Certifying the spin gap of a star with 5 arms in the Hubbard model

The six sites have one orbital each, and the five bonds are 1–2, 1–3, 1–4, 1–5 and 1–6. The Hamiltonian is H = −t Σ hᵢⱼ + U Σ nᵢ↑nᵢ↓, where hᵢⱼ = Σσ (c†ᵢσ cⱼσ + h.c.) hops along a bond. Here t = 1 and U = 4, so energies are in units of t.

For five electrons in this finite lattice model, E(S) is the lowest energy with total spin S. Which spin lies lowest, and by how much?

Bounds are rounded outwards (lower ones down, upper ones up). Gaps and percentages come from the rounded numbers.

The one-electron levels are ±2.236 and 0 (four times), so five free electrons leave an open shell, with three in the four orbitals at 0.

S | multiplets | free electrons | E(S) ≤ (numerical eigenvector)
1/2 | 210 | −4.47 | −3.152
3/2 | 84 | −4.47 | −3.011
5/2 | 6 | −2.24 | −2.236

The trial states suggest Δ = E(3/2) − E(1/2) ≈ 0.141, but a positive lower bound on Δ needs a lower bound on E(3/2) above −3.152. We minimize ⟨H⟩ over moments for which ⟨A†B⟩ is a positive semidefinite matrix, and verify the dual solution in interval arithmetic. The sector enters as ⟨A†Z⟩ = 0 for Z = Σnᵢ − 5 and the total Sᶻ − S and S⁺, which annihilate a multiplet's top state. Operators that lead to an impossible sector are set to annihilate the state. Moments are averaged over the 120 permutations of the sites that preserve H. Rung 0 draws A and B from 1, cᵢσ, nᵢ, nᵢ↑nᵢ↓, cᵢ↑cᵢ↓ and the spins Sᵢ, and each later rung adds a family, all together with adjoints, spin-rotated images and i ↔ j.

rung | added | moments | seconds | E(1/2) ≥ | E(3/2) ≥ | Δ ≥ | Δ ≤
0 | – | 29 and 29 | 0.1 | −4.473 | −4.473 | −1.321 | 1.462
1 | nᵢ↓cᵢ↑ on the 6 sites | 39 and 39 | 0.1 | −3.465 | −3.153 | −0.001 | 0.454
2 | Sᶻᵢcⱼ↑ + S⁻ᵢcⱼ↓ on the 5 bonds | 54 and 54 | 0.2 | −3.199 | −3.056 | 0.096 | 0.188
3 | Sᶻᵢcₖ↑ + S⁻ᵢcₖ↓ on the 10 pairs i, k two bonds apart | 76 and 76 | 0.4 | −3.179 | −3.036 | 0.116 | 0.168
4 | nᵢcⱼ↑ on the 5 bonds | 93 and 93 | 0.5 | −3.164 | −3.026 | 0.126 | 0.153
5 | c†c and cc on all 15 pairs (the D, Q and G conditions) | 105 and 105 | 0.7 | −3.162 | −3.012 | 0.140 | 0.151
6 | c†ⱼ↓cᵢ↑cᵢ↓ on the 5 bonds | 118 and 118 | 0.5 | −3.156 | −3.012 | 0.140 | 0.145
7 | the spin-½ parts of c†cc, one factor per site, on the 10 connected triples | 146 and 146 | 1.6 | −3.154 | −3.012 | 0.140 | 0.143

Rung 2 is the first to prove Δ > 0 at these digits, and the last bracket is 2.1% as wide as the expected gap. For the other spins, a certified diagonalization gives E(5/2) ≥ −2.237. So the ground state is a doublet, and these bounds put every other spin at least 0.140 higher. Here the sectors are small enough for verified Cholesky factorizations of H − E. With the numerical eigenvectors they give −3.1529 ≤ E(1/2) ≤ −3.1528 and −3.0116 ≤ E(3/2) ≤ −3.0115, so 0.1412 ≤ Δ ≤ 0.1414. The differences of each rung's two lower bounds, 0.312, 0.143, 0.143, 0.138, 0.150, 0.144 and 0.142 from rung 1 on, are only estimates. At rung 7, a rotation-invariant mixture with only ⟨S²⟩ ≥ 15/4 has 69 moments and gives E(3/2) ≥ −3.026, a loss of 0.014. Keeping Sᶻ = 3/2 but dropping the condition on S⁺ gives −3.012, with no loss at these digits.

Some uncertified moments at rung 7, beside the symmetry-averaged trial states', are:

moment | S = 1/2, optimum | S = 1/2, trial | S = 3/2, optimum | S = 3/2, trial
⟨Sᶻ₁⟩ | −0.002 | −0.003 | −0.012 | −0.012
⟨Sᶻ₂⟩ | 0.100 | 0.101 | 0.302 | 0.302
⟨h₁₂⟩ | 0.757 | 0.757 | 0.740 | 0.740
electrons per orbital at −2.236 | 1.730 | 1.730 | 1.704 | 1.704
electrons per orbital at 0.000 | 0.808 | 0.808 | 0.812 | 0.812
electrons per orbital at 2.236 | 0.038 | 0.038 | 0.049 | 0.049

For other values of U the first rungs give these lower bounds on Δ.

U | E(1/2) ≤ | E(3/2) ≤ | difference | rung 1 | rung 2 | rung 3 | rung 4 | rung 5 | rung 6 | rung 7
−8 | −18.768 | −11.197 | 7.571 | 7.344 | 7.506 | 7.528 | 7.555 | 7.570 | 7.570 | 7.570
−2 | −7.596 | −5.867 | 1.729 | 1.698 | 1.717 | 1.717 | 1.725 | 1.728 | 1.728 | 1.728
1 | −3.960 | −3.932 | 0.028 | 0.016 | 0.023 | 0.024 | 0.026 | 0.027 | 0.027 | 0.027
2 | −3.596 | −3.517 | 0.079 | 0.034 | 0.062 | 0.066 | 0.073 | 0.078 | 0.078 | 0.078
8 | −2.768 | −2.630 | 0.138 | −0.190 | 0.075 | 0.108 | 0.120 | 0.134 | 0.137 | 0.137
16 | −2.520 | −2.429 | 0.091 | −0.364 | 0.028 | 0.051 | 0.076 | 0.088 | 0.090 | 0.090